Particular solutions in a notched hexagon

The vertices are A(0, 0), B(5, 0), C(4, 2), D(1, 2), E(1, 1) and F(0, 1), anticlockwise. Enclose the lowest eigenvalues of the continuum −∇² with hard walls.

Bounds are rounded outwards (lower ones down, upper ones up), and the relative error ε is rounded up.

In polar coordinates about a corner, with θ = 0 on the next side and continuous across the polygon, write [ν] = J_ν(1.8r) sin νθ. If ν is a multiple of 180°/angle, this vanishes on both adjacent sides. The sum u of the terms below solves −∇²u = 1.8²u exactly, and is fitted to be small on the walls. Every fit starts from an accurate finite-element estimate of the level.

corner | angle | terms | r, θ at (2.6, 1) | value there
A | 90° | 0.66[2] − 0.67[4] | 2.786, 21.0° | −0.2428
B | 63.43° | 1[2.838] | 2.600, 40.8° | 0.3526
C | 116.57° | 0.97[1.544] + 0.08[3.088] | 1.720, 35.5° | 0.3934
D | 90° | −0.23[2] + 0.07[4] | 1.887, 58.0° | −0.1076
E | 270° | 0.66[2/3] − 0.47[4/3] − 0.04[2] + 0.43[8/3] − 0.8[10/3] | 1.600, 180.0° | 0.6073
F | 90° | 0.22[2] | 2.600, 90.0° | 0

side | u at its midpoint, corner by corner | proved bound on its size along the side
AB | 0.027 − 0.035 + 0.012 + 0.015 = 0.019 | 0.024
BC | 0.0787 + 0.0211 − 0.1008 = −0.0010 | 0.016
CD | −0.2318 + 0.1211 + 0.1199 − 0.0151 = −0.0059 | 0.017
DE | 0.3724 − 0.2490 − 0.0546 − 0.0626 = 0.0062 | 0.0081
EF | 0.2101 − 0.1537 − 0.1204 + 0.0631 = −0.0009 | 0.0054
FA | −0.0349 − 0.0332 + 0.0939 − 0.0369 = −0.0111 | 0.012

On the disc of radius 1 about (2.6, 1), the angular mean of u is 1.003 J₀(1.8r), whose square integrates to 1.003²π×1²(J₀² + J₁²), with J₀ = 0.340 and J₁ = 0.582 at the rim. So ‖u‖ ≥ 1.19. Then ε = (wall maximum)√area/‖u‖ ≤ 0.024√8/1.19 ≤ 0.058, and Moler–Payne puts a level between 1.8²/(1 ± ε), in [3.06, 3.44]. It is λ₁, since finite elements prove λ₂ ≥ 5.54. Longer sums, with the wavenumber refitted, give:

terms | relative error ε | lower | upper | time
16 | 0.020 | 3.20 | 3.34 | 0.1 s
24 | 0.0039 | 3.254 | 3.281 | 0.2 s
32 | 0.00091 | 3.2644 | 3.2705 | 0.4 s
40 | 0.00018 | 3.2668 | 3.2681 | 0.4 s
48 | 6.9×10⁻⁵ | 3.26722 | 3.26768 | 0.5 s

With one corner left out and all 32 terms placed at the others, ε is 0.29 without E (ν = 2/3), 0.016 without C (ν = 1.544), 0.00067 without D (ν = 2), 0.00065 without F (ν = 2), 0.00062 without A (ν = 2) and 0.00060 without B (ν = 2.838).

Higher levels are enclosed in the same way, and numbered by finite-element bounds on their neighbours.

level | the one before ≤ | the next ≥ | ε, 48 terms | enclosure
2 | 3.27 | 8.96 | 0.00021 | 5.6093 to 5.6118
3 | 5.62 | 10.6 | 0.00032 | 9.1319 to 9.1378
4 | 9.14 | 11.7 | 0.00068 | 10.775 to 10.790